Building a superpotential for the Tietz potential, one function at a time

In the continuum in three dimensions, H = −½∇² + V(r) in atomic units, with V(r) = −20/(r(1 + r)²). Bound the lowest level E with ℓ = 2 by factorizing H. Errors are relative to the binding energy.

Bounds are rounded outwards (lower ones down, upper ones up). Errors come from the printed numbers, unless stated otherwise.

For ℓ = 2 and any φ(r), let A = d/dr − 3/r + φ. On reduced radial functions H = ½A†A + L, where L = V + ½(φ′ + 6φ/r − φ²), so E ≥ inf L (Barta), as A†A ≥ 0. If the solution of Au = 0 has a finite norm and energy, it gives the upper bound ⟨L⟩. Maximizing inf L is a convex problem. Of 27 candidate terms, each step adds the one that does best and can be rounded and proved in interval arithmetic, with near ties going to the shorter formula. A few of the others, picked by rank, are compared with it, using unrounded and uncertified optima. The tables give each step's bounds, L at a few radii, and the time to round and prove the lower bound. Errors are measured from the middle of the node count's interval.

1. Alone, 1/(1 + r) leaves an error of 26%. Using e^(−0.5r) instead would make it 1.1 times as large, and using 1/√r instead would make it 2.5 times as large. With φ = 7.5/(1 + r), L = 22.5/(r(1 + r)) − 20/(r(1 + r)²) − 31.875/(1 + r)² ≥ −2.04, tightest at r ≈ 0.62. Here u = r³ (1 + r)^(−15/2).
2. Adding r/(4 + r²) removes 95% of the error. That gain would be 99.6% as large with r e^(−0.5r), 97% with a constant and under 1% with 1/r. With φ = 6.76/(1 + r) + 2.94r/(4 + r²), L = 20.28/(r(1 + r)) + 10.29/(4 + r²) − 20/(r(1 + r)²) − 26.2288/(1 + r)² − 19.8744r/((1 + r)(4 + r²)) − 7.2618r²/(4 + r²)² ≥ −1.639, tightest at r ≈ 0.41 and 1.1. Here u = r³ (4 + r²)^(−1.47) (1 + r)^(−6.76).
3. Adding r e^(−0.25r²) removes 58% of the error. That gain would be 63% as large with a constant, 16% with r e^(−0.5r) and under 1% with 1/r. With φ = 6.77/(1 + r) + 5.4r/(4 + r²) − 0.618r e^(−0.25r²), φ′ = −6.77/(1 + r)² − 5.4(2 + r)(r − 2)/(4 + r²)² + 0.309(r² − 2)e^(−0.25r²) and L ≥ −1.6279, tightest at r ≈ 0.46 and 1.1.
4. Adding r/(0.25 + r²) removes 59% of the error. That gain would be 94% as large with e^(−5r). With φ = 6.69/(1 + r) + 5.48r/(4 + r²) − 0.648r e^(−0.25r²) + 0.0505r/(0.25 + r²), φ′ = −6.69/(1 + r)² − 5.48(2 + r)(r − 2)/(4 + r²)² + 0.324(r² − 2)e^(−0.25r²) − 0.202(1 + 2r)(2r − 1)/(1 + 4r²)² and L ≥ −1.6231, tightest at r ≈ 0.37, 0.93 and 2.8.
5. Adding e^(−r) removes 71% of the error. That gain would be 97% as large with r/√(4 + r²). With φ = 9/(1 + r) + 3.077r/(4 + r²) − 0.488r e^(−0.25r²) + 0.1144r/(0.25 + r²) − 2.3006e^(−r), φ′ = −9/(1 + r)² − 3.077(2 + r)(r − 2)/(4 + r²)² + 0.244(r² − 2)e^(−0.25r²) − 0.4576(1 + 2r)(2r − 1)/(1 + 4r²)² + 2.3006e^(−r) and L ≥ −1.62076, tightest at r ≈ 0.57 and 1.2.

A validated node count gives −1.61982429 < E < −1.61982428.
step | lower | error | upper | error | L(0.2) | L(0.49) | L(0.8) | L(1.3) | L(2) | time
1 | −2.04 | 26% | −1.562 | 3.6% | 2.17 | −1.92 | −1.93 | −1.41 | −0.90 | 20 ms
2 | −1.639 | 1.2% | −1.6186 | 0.076% | −1.450 | −1.634 | −1.630 | −1.629 | −1.469 | 60 ms
3 | −1.6279 | 0.50% | −1.619795 | 0.0018% | −1.383 | −1.6276 | −1.6229 | −1.6260 | −1.6130 | 0.1 s
4 | −1.6231 | 0.20% | −1.619813 | 0.00070% | −1.6092 | −1.6223 | −1.6224 | −1.6157 | −1.6001 | 0.2 s
5 | −1.62076 | 0.058% | −1.6198218 | 0.00015% | −1.62009 | −1.62031 | −1.61989 | −1.62040 | −1.61823 | 0.3 s

Refitting without one term multiplies the final unrounded error by 16 (1/(1 + r)), 4.2 (r/(4 + r²)), 5.9 (r e^(−0.25r²)), 6.4 (r/(0.25 + r²)) and 3.6 (e^(−r)). At step 5 the dual optimum (uncertified), the lowest-energy distribution that these terms can't rule out, puts probabilities 0.0283, 0.4743, 0.4711 and 0.0263 at r ≈ 0.2106, 0.5435, 1.145 and 2.392. Its ⟨r⟩ ≈ 0.866 and ⟨V⟩ ≈ −11.0 compare with the true 0.866 and −11.0.